A Delsarte–Yudin test of 16 mutually unbiased bases in dimension 17 as a ground state of exp(−2r²) on ℂP¹⁶

N = 272 pure states of a system with 17 levels act as classical particles. Unit vectors x and y have the distance r = √(1 − |⟨x,y⟩|²). The energy E sums exp(−2r²) over all 36856 pairs, and E₀ is its minimum. The candidate is 16 of the 18 mutually unbiased bases that are known to exist here.

Bounds are rounded outwards (lower ones down, upper ones up). Unlike other decimals, differences from a bound (also as percentages) use its printed value.

A vector is orthogonal to the 16 others of its basis, and has squared overlap 1/17 with the 255 in other bases.

With t = |⟨x,y⟩|², a pair has f(t) = exp(2t − 2). The zonal polynomials of ℂP¹⁶ are P₁ = (17t − 1)/16, P₂ = (171t² − 36t + 1)/136, P₃ = (1330t³ − 570t² + 57t − 1)/816, … Decimals are calculated from unrounded values, and then rounded.
t | partners n | f | P₁ | P₂ | P₃
0 | 16 | 0.13533528 | −1/16 | 1/136 | −1/816
1/17 | 255 | 0.15223149 | 0 | −19/4913 | 200/250563
So E/N = ½ Σ n f = 20.4922. The candidate's structure factors S_k = 1 + Σ n P_k are S₁ = 0, S₂ = 38/289, S₃ = 17450/14739, so it's a 1-design. Any configuration's S_k are sums of squares, and for h = Σ c_k P_k,
2E/N = 272c₀ − h(1) + Σ n (f − h) + Σ_(k≥1) c_k S_k.
A bound needs h ≤ f and c₁, c₂, … ≥ 0.

Interpolating f at its own 0, 1/17, 1/17 gives Newton coefficients 0.13533528, 0.28723555, 0.29286632, and h = 0.15313227 + 0.31215453 P₁ + 0.23292292 P₂. It proves E₀/N ≥ 20.47688, and misses the candidate by (c₂S₂)/2 ≈ 0.0153.

With S₁ = 0 the 271 partners have the mean t = 15/271, so Jensen's inequality suggests a tangent nearby. At t = 1/18, f = 0.15123976 and f′ = 0.30247952, so the tangent is h = 0.15222825 + 0.28468661 P₁. The slack f − h = (t − 1/18)² f⁽²⁾(ξ)/2 is nonnegative, like every derivative of f. Hence E₀/N ≥ (272c₀ − h(1))/2 ≈ (272 × 0.15222825 − 0.43691486)/2, and
20.48458 ≤ E₀/N ≤ 20.49220.

These bounds differ by 0.00762, which is 2.8% of the 0.271 saved over random positions. Of the slack, 94.6% comes from t = 0 and 5.4% from t = 1/17.